Gap of an Ising-like XXZ ferromagnet on the triangular lattice

Spins ½ sit on the triangular lattice (each site has 6 neighbours). H sums a term h over the bonds: P + (1/2)Q, where P projects on |↑↑⟩ − |↓↓⟩ and Q on the singlet. Bound the least nonzero level Δ in the limit of large tori.

All bounds are rounded outwards (lower ones down, upper ones up). The percentage width comes from the printed bounds.

In Pauli matrices, h = 3/8 − (3/8)XX′ + (1/8)YY′ + (1/8)ZZ′. The two uniform products of |↑⟩ ± |↓⟩ have zero energy, and overlap by 0 per site.

Upper bounds. Call one ground state's spin 0 and the orthogonal spin 1. Then h gives 01 the energy 3/4, with amplitude 1/4 for 01 ↔ 10. Waves of a few flips become orthogonal to both ground states on large tori. One flip spread evenly over all sites costs 6 × 1 = 6. The best one-flip Bloch wave found gives Δ ≤ 3.75001.

Lower bounds come from H² ≥ γH. In H², products of disjoint bonds are ≥ 0, and adjacent ones obey {h,h′} ≥ −c(h + h′), with c set by the worse parity sector of three spins:
on ↑↑↑, ↓↓↑, ↓↑↓, ↑↓↓: h + h′ = [[4,−2,0,−2], [−2,3,−1,0], [0,−1,2,−1], [−2,0,−1,3]]/4, {h,h′} = [[8,−6,4,−6], [−6,4,−3,5], [4,−3,2,−3], [−6,5,−3,4]]/16, c = 1/12
Also (1/2)h ≤ h² ≤ h. So each bond is left with γ = 1/2 − 10 × 1/12 ≈ −0.33, which proves nothing.

Knabe's argument squares the star of bonds at each site, which counts each adjacent pair once and each h² twice. The star of 6 has gap ≥ 0.652. Then each bond is left with γ = 0.652 + 0.652 − 1, and Δ ≥ 0.304.
The triangles of bonds have gap 5/4. Square each instead, correct the count of h², and pay c for the adjacent pairs left over. Then each bond is left with γ = 2 × 5/4 − 1 − 6 × 1/12, and Δ ≥ 1.

A semidefinite program instead splits H² − γH, sharing out its nearby products and each P and Q among clusters so that every cluster's operator is ≥ 0:
clusters added | shapes so far | unknown weights | Δ ≥ | seconds
three connected sites | 3 | 6 | 1.64 | 0.03
a site with its neighbours and all their mutual bonds | 4 | 19 | 3.74999 | 0.2

So 3.74999 ≤ Δ ≤ 3.75001, a width of under 0.001% of the upper bound.